CO₃²⁹⁺ as an irregular planar cluster: a two-sided bound from Temple's inequality, with the next level bounded by Sturmians

An electron moves around these fixed nuclei, with positions (x, y, z) in bohr:
  1: charge 6 at (−0.04, −0.06, 0)
  2: charge 8 at (0.14, −0.1, 0)
  3: charge 8 at (−0.21, −0.01, 0)
  4: charge 8 at (0.07, 0.12, 0)
E is the ground-state energy. In atomic units, without the constant repulsion between the nuclei, H = −∇²/2 + V, where V is the sum over the nuclei of −(charge)/(distance from the nucleus). Write Δ for ∇².
A variational calculation with many Gaussians gives E ≈ −140.76 (computed). It guides the search, but the proof does not rely on it. The task is to bound E from both sides, without a basis set. Proved bounds are rounded outwards at each step, and the window comes from the printed bounds.

Let E₁ be the next level among states that are even in z, as the lowest one is. On these states (H − E)(H − E₁) ≥ 0, as no level lies between. For a trial state with mean ⟨H⟩ < E₁ and variance σ² = ⟨H²⟩ − ⟨H⟩², that gives
  ⟨H⟩ − σ²/(E₁ − ⟨H⟩) ≤ E ≤ ⟨H⟩ (Temple's inequality).
E₁ may be replaced by a proved lower bound that is still above ⟨H⟩, but not by a variational estimate, which is too high. So first bound E₁ from below.

Let T = (k² − ∇²)/2. By the Birman–Schwinger principle, H has as many levels below −k²/2 as −kT⁻¹V has eigenvalues above k. For one nucleus of charge Z, that operator's eigenvalues are Z/n, and its eigenfunctions are the Sturmians of shell n, which are hydrogen-like orbitals that all have the exponent k. Keep the shells n ≤ N on each nucleus, and raise its other eigenvalues to Z/(N + 1). In the inner product ⟨f|T|g⟩, that gives
  −kT⁻¹V ≤ C + F,
where the number C is the sum of Z/(N + 1) over the nuclei, and F is the sum of Z(1/n − 1/(N + 1)) times the projection on each shell that is kept. F has finite rank, so its eigenvalues are those of a small matrix of the Sturmians' overlaps. These are polynomials times exponentials, such as (1 + kR) exp(−kR) for two 1s Sturmians a distance R apart. If C plus F's second largest eigenvalue on these states is at most k, then E₁ ≥ −k²/2. Here are the smallest such k, rounded up, as shells are added:
  N | size of the matrix | C | k | F's two largest eigenvalues | −k²/2, rounded down
  1 | 4 | 15.000 | 19.1 | 4.599, 4.027 | −183
  2 | 16 | 10.000 | 15.9 | 7.833, 5.802 | −127
  3 | 40 | 7.500 | 14.9 | 10.443, 7.285 | −112
At k = 14.9, the condition was verified in interval arithmetic, which proves E₁ ≥ −112.

Terms that are alike share a coefficient, and are written as sums:
  Σ is over all the nuclei
  Σ_A is over nucleus 1
  Σ_B is over nucleus 2
  Σ_K is over the pair (1, 2), 0.18 apart
  Σ_L is over the pair (1, 3), 0.18 apart
  Σ_M is over the pair (1, 4), 0.21 apart
  Σ_N is over the pair (2, 4), 0.23 apart
  Σ_T is over the triple (1, 2, 4)
Inside a sum, a, b and d are the electron's distances from the first, second and third nucleus. So |∇a| = 1 and Δa = 2/a, and c = ∇a·∇b is the cosine of the angle between the directions to the two nuclei. Also r² = x² + y² + z².

Now take ψ = P, with P a combination of Slater-like functions, so that Hψ = VP − ΔP/2. The variance is the mean square of Hψ/ψ − ⟨H⟩, the deviation of the local energy. The tables of regions show where that is large, but do not steer the search. Each round scans a fixed list of functions, with exponents and constants sized from the variational calculation, skipping any that are nearly combinations of those in use. Of the candidates that do not raise ⟨H⟩ too far, it keeps the one that gives the least σ². The others shown are sampled afterwards, favouring a low σ² or ⟨H⟩ but leaving out near-ties with the one kept. These rounds are only computed, and the last state is then treated rigorously.

Using the computed E, draw an exponent at random near 0.9√(−2E), and round it. Start with equal orbitals on all the nuclei, P = Σ(exp(−16a)).
Then ⟨H⟩ ≈ −127.1 and σ² ≈ 9900. Temple's correction is about 9900/15 ≈ 660.

Round 1. The variance comes from these regions:
  region | probability | share of σ² | mean deviation there
  within 0.05 of nucleus 1 | 5% | 27% | 120
  within 0.05 of nucleus 2 | 4% | 19% | 130
  within 0.05 of nucleus 3 | 4% | 21% | 150
  within 0.05 of nucleus 4 | 4% | 20% | 140
  in between | 79% | 13% | −28
  over 0.2 from every nucleus | 4% | under 0.5% | −34
Some of the candidates have these Laplacians:
  f = Σ_L((b² − a²) exp(−30b)), Δf = Σ_L((60a²/b − 180b − 900a² + 120ac + 900b²) exp(−30b)).
  f = Σ_A(a² exp(−16a)), Δf = Σ_A((6 − 96a + 256a²) exp(−16a)).
  f = Σ_A(a exp(−16a)), Δf = Σ_A((2/a − 64 + 256a) exp(−16a)).
  f = Σ_A(exp(−30a)), Δf = Σ_A((900 − 60/a) exp(−30a)).
With the coefficients that minimize σ² for each of the 90 candidates, the results include:
  function | its coefficient | ⟨H⟩ | σ²
  Σ_L((b² − a²) exp(−30b)) | 12 | −129.31 | 8240
  Σ_A(a² exp(−16a)) | 230 | −131.05 | 1400
  Σ_A(a exp(−16a)) | 18 | −137.49 | 2140
  Σ_T((a + b + d) exp(−5.4a − 5.4b − 5.4d)) | 39 | −138.89 | 227
  Σ_A(exp(−30a)) | −0.42 | −127.93 | 7540
Keep Σ_T((a + b + d) exp(−5.4a − 5.4b − 5.4d)). Rounded, P = Σ(exp(−16a)) + 40 Σ_T((a + b + d) exp(−5.4a − 5.4b − 5.4d)).
Then ⟨H⟩ ≈ −138.9 and σ² ≈ 230. Temple's correction is about 230/27 ≈ 8.5.

Round 2. The variance comes from these regions:
  region | probability | share of σ² | mean deviation there
  within 0.05 of nucleus 1 | 3% | 6% | −3
  within 0.05 of nucleus 2 | 3% | 8% | −22
  within 0.05 of nucleus 3 | under 0.5% | 13% | 20
  within 0.05 of nucleus 4 | 2% | 4% | −17
  in between | 83% | 61% | within ±0.5
  over 0.2 from every nucleus | 9% | 8% | 13
Some of the candidates have these Laplacians:
  f = Σ_K(exp(−12.8a − 3.2b)), Δf = Σ_K((−25.6/a − 6.4/b + 10.24(17 + 8c)) exp(−12.8a − 3.2b)).
  f = exp(−16√(0.05 + r²)), Δf = (256r²/(0.05 + r²) + 16r²/((0.05 + r²)√(0.05 + r²)) − 48/√(0.05 + r²)) exp(−16√(0.05 + r²)).
  f = Σ_L((a + b) exp(−8a − 8b)), Δf = Σ_L((2/a + 2/b − 64 − 16a/b − 16b/a + 128a + 128b − 32c + 128ac + 128bc) exp(−8a − 8b)).
  f = Σ_N(ab exp(−8a − 8b)), Δf = Σ_N((2a/b + 2b/a − 16a(2 + c) − 16b(2 + c) + 2c + 128ab(1 + c)) exp(−8a − 8b)).
  f = Σ_B(a exp(−30a)), Δf = Σ_B((2/a − 120 + 900a) exp(−30a)).
  f = Σ_N(exp(−16b)/(0.1 + a)), Δf = Σ_N((−32/(b(0.1 + a)) + 256/(0.1 + a) − 2/(a(0.1 + a)²) + 32c/(0.1 + a)² + 2/(0.1 + a)³) exp(−16b)).
With the coefficients that minimize σ² for each of the 89 candidates, the results include:
  function | its coefficient | ⟨H⟩ | σ²
  Σ_K(exp(−12.8a − 3.2b)) | no gain (meaning under about 1%)
  exp(−16√(0.05 + r²)) | 32 | −139.93 | 174
  Σ_L((a + b) exp(−8a − 8b)) | 14 | −139.79 | 151
  Σ_N(ab exp(−8a − 8b)) | −210 | −139.22 | 136
  Σ_B(a exp(−30a)) | no gain
  Σ_N(exp(−16b)/(0.1 + a)) | 0.12 | −138.78 | 213
  Σ_L((b² − a²) exp(−30b)) | 8.5 | −139.03 | 178
Keep Σ_N(ab exp(−8a − 8b)). Rounded, P = Σ(exp(−16a)) + 70 Σ_T((a + b + d) exp(−5.4a − 5.4b − 5.4d)) − 200 Σ_N(ab exp(−8a − 8b)).
Then ⟨H⟩ ≈ −139.2 and σ² ≈ 140. Temple's correction is about 140/27 ≈ 5.2.

Round 3. The variance comes from these regions:
  region | probability | share of σ² | mean deviation there
  within 0.05 of nucleus 1 | 3% | 4% | −12
  within 0.05 of nucleus 2 | 3% | 3% | −8
  within 0.05 of nucleus 3 | under 0.5% | 7% | −14
  within 0.05 of nucleus 4 | 2% | 1% | −2
  in between | 85% | 81% | 1
  over 0.2 from every nucleus | 7% | 4% | 2
Some of the candidates have these Laplacians:
  f = Σ_K(exp(−16b)/(0.1 + a)), Δf = Σ_K((−32/(b(0.1 + a)) + 256/(0.1 + a) − 2/(a(0.1 + a)²) + 32c/(0.1 + a)² + 2/(0.1 + a)³) exp(−16b)).
  f = y² exp(−16√(0.02 + r²))/(0.02 + r²), Δf = (2/(0.02 + r²) − 112y²/((0.02 + r²)√(0.02 + r²)) − 14y²/(0.02 + r²)² + 256r²y²/(0.02 + r²)² + 80r²y²/((0.02 + r²)²√(0.02 + r²)) + 8r²y²/(0.02 + r²)³) exp(−16√(0.02 + r²)).
  f = Σ_L(exp(−8a − 8b)), Δf = Σ_L((−16/a − 16/b + 128 + 128c) exp(−8a − 8b)).
With the coefficients that minimize σ² for each of the 88 candidates, the results include:
  function | its coefficient | ⟨H⟩ | σ²
  Σ_K(exp(−16b)/(0.1 + a)) | 0.088 | −139.12 | 131
  y² exp(−16√(0.02 + r²))/(0.02 + r²) | no gain
  Σ_L((a + b) exp(−8a − 8b)) | 14 | −140.21 | 96.0
  Σ_L(exp(−8a − 8b)) | 5.0 | −140.26 | 78.4
Keep Σ_L(exp(−8a − 8b)). Rounded, P = Σ(exp(−16a)) + 90 Σ_T((a + b + d) exp(−5.4a − 5.4b − 5.4d)) − 310 Σ_N(ab exp(−8a − 8b)) + 5 Σ_L(exp(−8a − 8b)).
Then ⟨H⟩ ≈ −140.2 and σ² ≈ 80. Temple's correction is about 80/28 ≈ 2.9.

Round 4. The variance comes from these regions:
  region | probability | share of σ² | mean deviation there
  within 0.05 of nucleus 1 | 4% | 7% | −2
  within 0.05 of nucleus 2 | 2% | 6% | −10
  within 0.05 of nucleus 3 | 1% | 3% | −1
  within 0.05 of nucleus 4 | 2% | 1% | −4
  in between | 85% | 73% | 1
  over 0.2 from every nucleus | 6% | 10% | −1
Some of the candidates have these Laplacians:
  f = Σ_L(exp(−15a − 15b)), Δf = Σ_L((−30/a − 30/b + 450 + 450c) exp(−15a − 15b)).
  f = Σ_M((b² − a²) exp(−40b)), Δf = Σ_M((80a²/b − 240b − 1600a² + 160ac + 1600b²) exp(−40b)).
  f = Σ_M(exp(−16b)/(0.1 + a)), Δf = Σ_M((−32/(b(0.1 + a)) + 256/(0.1 + a) − 2/(a(0.1 + a)²) + 32c/(0.1 + a)² + 2/(0.1 + a)³) exp(−16b)).
  f = exp(−30√(0.02 + r²)), Δf = (900r²/(0.02 + r²) + 30r²/((0.02 + r²)√(0.02 + r²)) − 90/√(0.02 + r²)) exp(−30√(0.02 + r²)).
With the coefficients that minimize σ² for each of the 87 candidates, the results include:
  function | its coefficient | ⟨H⟩ | σ²
  Σ_L(exp(−15a − 15b)) | −6.8 | −140.46 | 58.7
  Σ_M((b² − a²) exp(−40b)) | no gain
  Σ_M(exp(−16b)/(0.1 + a)) | no gain
  exp(−30√(0.02 + r²)) | 25 | −140.34 | 65.1
Keep Σ_L(exp(−15a − 15b)). Rounded, P = Σ(exp(−16a)) + 70 Σ_T((a + b + d) exp(−5.4a − 5.4b − 5.4d)) − 230 Σ_N(ab exp(−8a − 8b)) + 7 Σ_L(exp(−8a − 8b)) − 7 Σ_L(exp(−15a − 15b)).
Then ⟨H⟩ ≈ −140.4 and σ² ≈ 60. Temple's correction is about 60/28 ≈ 2.1.

Round 5. The variance comes from these regions:
  region | probability | share of σ² | mean deviation there
  within 0.05 of nucleus 1 | 4% | 3% | −2
  within 0.05 of nucleus 2 | 2% | 5% | −8
  within 0.05 of nucleus 3 | 1% | 3% | −5
  within 0.05 of nucleus 4 | 2% | 3% | −3
  in between | 85% | 77% | within ±0.5
  over 0.2 from every nucleus | 6% | 9% | −1
Some of the candidates have these Laplacians:
  f = Σ_L((a + b)² exp(−8a − 8b)), Δf = Σ_L((4(a + b)/a − 16(a + b)²/a + 4(a + b)/b − 16(a + b)²/b + 4(1 + c) − 64(1 + c)(a + b) + 128(1 + c)(a + b)²) exp(−8a − 8b)).
  f = Σ_A(a exp(−40a)), Δf = Σ_A((2/a − 160 + 1600a) exp(−40a)).
  f = Σ_K(exp(−15a − 15b)), Δf = Σ_K((−30/a − 30/b + 450 + 450c) exp(−15a − 15b)).
With the coefficients that minimize σ² for each of the 86 candidates, the results include:
  function | its coefficient | ⟨H⟩ | σ²
  Σ_A(a exp(−16a)) | no gain
  Σ_L((a + b)² exp(−8a − 8b)) | 5.8 | −140.46 | 57.8
  Σ_A(a exp(−40a)) | no gain
  exp(−16√(0.05 + r²)) | 19 | −140.51 | 52.8
  Σ_K(exp(−15a − 15b)) | 4.3 | −140.46 | 46.2
Keep Σ_K(exp(−15a − 15b)). Rounded, P = Σ(exp(−16a)) + 80 Σ_T((a + b + d) exp(−5.4a − 5.4b − 5.4d)) − 260 Σ_N(ab exp(−8a − 8b)) + 8 Σ_L(exp(−8a − 8b)) − 7 Σ_L(exp(−15a − 15b)) + 4 Σ_K(exp(−15a − 15b)).
Then ⟨H⟩ ≈ −140.4 and σ² ≈ 47. Temple's correction is about 47/28 ≈ 1.7.
One more round still finds a gain, but only five rounds were planned, so stop here.

For the last state kept, integration with interval arithmetic on boxes, with separate bounds at the nuclei and far away, gives −140.51 ≤ ⟨H⟩ ≤ −140.38 and σ² ≤ 48.0. Temple's correction is at most 48.0/28.3 ≤ 1.70, which proves −142.21 ≤ E ≤ −140.38, a window of 1.8.